An image state outside a metal in a pressing field

The image charge is 1, and its plane lies β = 0.5 behind the wall, so v = 0.25/(z + 0.5). In atomic units H = −½ d²/dz² + V on the continuum z > 0, with a hard wall at 0 and V = −v + 0.01z. Enclose E, the third level.

Bounds are rounded outwards (lower ones down, upper ones up), and coefficients so as to lower each tangent and raise the parabola. Gaps and percentages come from the printed numbers.

Near 0, v ≈ 0.5 − z, and far out v ≈ 0.25/z − 0.125/z². Since V ≥ −0.25/z, the Coulomb level with two nodes, n = 3, gives E ≥ −0.25²/(2·3²) = −1/288. V is convex in 1/z, so it lies above its tangent at z = 9, 0.1786 − 1.035/z. Hence E ≥ 0.1786 − 1.035²/(2·3²) ≥ 0.119. V is concave in z², so it lies below the parabola 0.0445 + 0.0003997z² that touches at z = 14. Its frequency is ω = √0.0007994, so E ≤ 0.0445 + 5.5ω ≤ 0.2001.

Some values, each from the unrounded v:
z | z·v | V | tangent | parabola
0.4 | 0.111 | −0.274 | −2.41 | 0.0446
1 | 0.167 | −0.157 | −0.856 | 0.0449
3 | 0.214 | −0.0414 | −0.166 | 0.0481
6 | 0.231 | 0.0215 | 0.00610 | 0.0589
10 | 0.238 | 0.0762 | 0.0751 | 0.0845
20 | 0.244 | 0.188 | 0.127 | 0.204
30 | 0.246 | 0.292 | 0.144 | 0.404
60 | 0.248 | 0.596 | 0.161 | 1.48

Temple's E ≥ ⟨H⟩ − variance/(ρ − ⟨H⟩) needs a floor ρ under all but three levels. The tangent at z = 11, with n = 4, gives 0.219 − 1.439²/(2·4²) ≥ 0.1542, which is below E. Counting nodes in a staircase below V gives ρ = 0.2235.

Lehmann's and Ritz's bounds from z (1 + αz)exp(−αz), with a geometric sequence of α chosen afresh in each row. The moments (uncertified) are Ritz's, and the variance is that of the mixture with the highest Temple bound. Gaps are relative to the last ⟨v⟩.
functions | first α | ratio | ⟨z⟩ | ⟨v⟩ | variance | lower | upper | gap/⟨v⟩ | seconds, given the α
3 | 0.28 | 1.2 | 16.0 | 0.0262 | 0.0014 | 0.148 | 0.190 | 1.4 | 0.03
4 | 0.3 | 1.3 | 14.7 | 0.0268 | 6.6e-4 | 0.165 | 0.182 | 0.59 | 0.04
5 | 0.4 | 1.2 | 12.9 | 0.0294 | 2.3e-4 | 0.1717 | 0.1762 | 0.16 | 0.2
7 | 0.3 | 1.2 | 12.9 | 0.0289 | 7.6e-5 | 0.17461 | 0.17540 | 0.027 | 0.05
10 | 0.2 | 1.2 | 12.8 | 0.0290 | 3.3e-5 | 0.17493 | 0.17506 | 0.0045 | 0.07
14 | 0.3 | 1.2 | 12.8 | 0.0290 | 3.7e-7 | 0.1750112 | 0.1750177 | 2.2e-4 | 0.1
19 | 0.09 | 1.2 | 12.8 | 0.0290 | 2.0e-8 | 0.17501617 | 0.17501657 | 1.4e-5 | 0.1

So 0.17501617 ≤ E ≤ 0.17501657. Half of the variance comes from z < 15 with three functions, and from z < 17 with 19. Relative to ⟨v⟩, the earlier lower bounds fall short of the best upper one by 615% (Coulomb) and 193% (tangent).

Some low levels:
level | tangent | parabola | lower | upper
1 | 0.01308 | 0.04957 | 0.030623 | 0.030625
2 | 0.0765 | 0.13745 | 0.114808 | 0.114810
3 | 0.119 | 0.2001 | 0.175016 | 0.175017
4 | 0.1542 | 0.2531 | 0.22577 | 0.22589